Moment hierarchy for the spin-1/2 Heisenberg model on the pendant-spin Shastry–Sutherland lattice, J = (1, 1, 1)

Spins 1/2 sit on the infinite Shastry–Sutherland lattice with one extra site hanging from every site. Its 2D cell has eight sites (A1 to A4, B1 to B4), and A2(−1,0) is A2 shifted by (−1,0) cells. Each cell's 14 bonds form three symmetry classes:
class 1, J₁ = 1: A1–A2, A1–A2(−1,0), A1–A4, A1–A4(0,1), A2–A3, A2–A3(0,1), A3–A4, A3–A4(1,0) (making a connected net)
class 2, J₂ = 1: A1–A3(−1,1), A2–A4 (making dimers)
class 3, J₃ = 1: A1–B4, A2–B3, A3–B1, A4–B2 (to the pendant sites, making dimers)
H = Σ J Sᵢ·Sⱼ counts each bond once, with ħ = 1. Bound the ground-state energy per site, e.

Bounds and proved ranges are rounded outwards (lower ends down, upper ends up), and a tiny safety margin can shift even round values. Gaps and percentages come from the printed numbers.

Let c₁, c₂, c₃ be the means of ⟨S·S⟩ over each class. Then e = c₁ + 0.25 c₂ + 0.5 c₃. Squares give a first bound. Their four-spin terms cancel by S×S = iS, and an unbonded pair is given its extreme S·S.
Let S be A1's spin, and L₁ the sum over A2, A2(−1,0), A4, A4(0,1), L₂ the spin of A3(−1,1) and L₃ the spin of B4. For U = −2.1 S − 0.2 L₁ − 0.2 L₂ − 0.5 L₃ + iS×(0.4 L₁ + 0.4 L₂ + L₃) and V = 1 + S·(0.4 L₁ + 0.4 L₂ + L₃),
  0 ≤ U†·U + V² = 4.3075 + 3S·L₁ + 3S·L₂ + 6.3 S·L₃ + 0.16 L₁² + 0.32 L₁·L₂ + 0.8 L₁·L₃ + 0.16 L₂² + 0.8 L₂·L₃ + L₃².
On average S·L₁ = 4c₁, S·L₂ = c₂, S·L₃ = c₃, L₁² ≤ 5.5 + 2c₂, L₁·L₂ ≤ 0.5 + 2c₁, L₁·L₃ ≤ 1, L₂² = 0.75, L₂·L₃ ≤ 0.25 and L₃² = 0.75, so 12.64 c₁ + 3.32 c₂ + 6.3 c₃ ≥ −7.2175.
Multiplying by 0.07911 gives e ≥ −0.57098 + R, with the remainder R = 0.00005 c₁ − 0.01265 c₂ + 0.00161 c₃ (rounded away from zero). Since c₁ ≥ −3/4, c₂ ≤ 1/4 and c₃ ≥ −3/4, R ≥ −0.00441. So e ≥ −0.5754.

Any state bounds e from above. These repeat a unit along the given cell vectors, perhaps with commuting or disjoint gates on top, so that interval arithmetic can evaluate them on the infinite lattice.
optimized unit | repeated by | e ≤
eight unentangled spins | (1,0) (0,1) | −0.3125 + 10⁻⁶
eight spins with 14 commuting gates exp(−iθSᶻSᶻ), one a bond, in local axes | (1,0) (0,1) | −0.4402
one 16-site cluster | (1,0) (0,2) | −0.4423
one 16-site cluster joined by two 4-site gates | (1,0) (0,2) | −0.4570

The matrix ⟨P†Q⟩ over any list of operators is positive semidefinite in every state. A ground state averaged over symmetries keeps its energy, so entries can be equated under translations and 8 point operations, and many vanish or coincide by spin symmetries and time reversal. Optimizing over the remaining entries, or moments, is a semidefinite program, whose dual certificate is verified in interval arithmetic. Lists are centred on A1 and B1, with 1 included, and reach is the sum of an operator's sites' distances from the centre, in bonds. For example, with A1, A2, A3(−1,1) as sites 0 to 2, the matrix's real part, summed over components, includes
P \ Q | S₀ | S₁ | S₂ | iS₀×S₁ | iS₀×S₂
S₀ | 3/4 | c₁ | c₂ | −c₁ | −c₂
S₁ | c₁ | 3/4 | ⟨S₁·S₂⟩ | c₁ | 0
S₂ | c₂ | ⟨S₁·S₂⟩ | 3/4 | 0 | c₂
iS₀×S₁ | −c₁ | c₁ | 0 | 3/8 − (1/2)c₁ | (1/2)⟨S₁·S₂⟩
iS₀×S₂ | −c₂ | 0 | c₂ | (1/2)⟨S₁·S₂⟩ | 3/8 − (1/2)c₂

rung | operators added (how many at each centre) | moments | e ≥ | relative gap to −0.4570 | uncertified c₁, c₂, c₃ | seconds
1 | Sᵢ to reach 1 (7+2) | 10 | −0.9376 | 105% | −0.75, 0.75, −0.75 | <0.1
2 | Sᵢ to reach 3 (50+23) | 102 | −0.9376 | 105% | −0.75, 0.75, −0.75 | <0.1
3 | Sᵢ·Sⱼ on bonds to reach 3 (28+6) | 176 | −0.6457 | 41% | −0.36, 0.01, −0.58 | <0.1
4 | Sᵢ×Sⱼ on bonds to reach 4 (37+9) | 371 | −0.4913 | 7.5% | −0.22, −0.02, −0.53 | 0.2
5 | rank-2 SᵢSⱼ on bonds to reach 3 (28+6) | 371 | −0.4913 | 7.5% | −0.22, −0.02, −0.53 | 0.2
6 | products of spins two steps apart to reach 2 (84+15) | 1053 | −0.4877 | 6.7% | −0.20, −0.04, −0.55 | 1
7 | three-spin products to reach 2 (60+0) | 1384 | −0.4861 | 6.4% | −0.20, −0.04, −0.56 | 2
8 | Sᵢ×Sⱼ on bonds to reach 7 (132+71); products of spins two steps apart to reach 3 (156+15); three-spin products to reach 3 (140+20) | 4449 | −0.4804 | 5.1% | −0.19, −0.03, −0.57 | 46
Rank 2 is the symmetric traceless part of the tensor product, and pairs two steps apart get all three products. Three-spin products live on connected triples, as Sᵢ(Sⱼ·Sₖ) and Sᵢ·(Sⱼ×Sₖ). The levels of a three-arm star require 2c₁ + c₃ ≥ −1.25, but rungs 1, 2 and 3 have −2.25, −2.25 and −1.30. Rung 4 has −0.97.

Starting from rung 7's −0.4861, each group of operators is either dropped or extended by one shell, and the extensions' gains were used to choose rung 8:
operators | e ≥ if dropped | next reach (how many) | moments | e ≥ if extended
Sᵢ | −0.4949 | 4 (87+50) | 2204 | −0.4854
Sᵢ·Sⱼ on bonds | −0.4863 | 4 (37+9) | 1470 | −0.4861
Sᵢ×Sⱼ on bonds | −0.4934 | 5 (71+28) | 2056 | −0.4836
rank-2 SᵢSⱼ on bonds | −0.4861 | 4 (37+9) | 1470 | −0.4861
products of spins two steps apart | −0.4891 | 3 (156+15) | 2079 | −0.4854
three-spin products | −0.4877 | 3 (140+20) | 1790 | −0.4845
Dropping Sᵢ costs most, 0.0088 or 30% of that rung's gap. Of the extensions that were run, that of Sᵢ×Sⱼ on bonds gains most, 0.0025 or 8.6% of that rung's gap. Adding Sᵢ·Sⱼ on bonds gained 0.2919 at first, but only 0.0002 of that is lost by dropping them now.

Rung 8 raises the −0.5754 worked out above to −0.4804, with a separate certificate that isn't printed. So −0.4804 ≤ e ≤ −0.4570, which is 0.1445 to 0.1679 below the unentangled state's −0.3125. Diagonalizing 16 sites with periods (1,1) (1,−1) gives an uncertified −0.4750. Minimizing and maximizing a mean under rung 7 and e ≤ −0.4570 bounds it too.
symmetry-averaged mean | rung 8, uncertified | best trial state | proved range
c₁ | −0.191 | −0.219 | −0.316 to −0.073
c₂ | −0.026 | 0.103 | −0.307 to 0.209
c₃ | −0.565 | −0.528 | −0.701 to −0.357
S·S on A1–A3(−1,0) (2 steps) | 0.086 | not run | −0.074 to 0.222
S·S on A1–B2 (2 steps) | 0.149 | not run | 0.014 to 0.232
S·S on A1–B1(−1,0) (3 steps) | −0.092 | not run | −0.312 to 0.133
S·S on A1–B1 (3 steps) | −0.126 | not run | not run
S·S on A1–B2(1,0) (4 steps) | 0.077 | not run | not run

At other values of J₃, rung 7 and a state with commuting gates, its repeating unit and angles chosen afresh for each row, give these bounds, beside the rung's uncertified means:
J₃ | e ≥ | e ≤ | relative gap | c₁ | c₂ | c₃ | S·S on A1–A3(−1,0)
0.25 | −0.3278 | −0.2970 | 10% | −0.32 | 0.11 | −0.26 | 0.17
0.5 | −0.3680 | −0.3361 | 9.5% | −0.29 | 0.07 | −0.38 | 0.15
0.75 | −0.4214 | −0.3838 | 9.8% | −0.25 | 0.01 | −0.48 | 0.12
1.25 | −0.5594 | −0.5052 | 11% | −0.16 | −0.06 | −0.61 | 0.06
1.5 | −0.6387 | −0.5786 | 10% | −0.13 | −0.07 | −0.65 | 0.05
2 | −0.8075 | −0.7499 | 7.7% | −0.10 | −0.06 | −0.69 | 0.03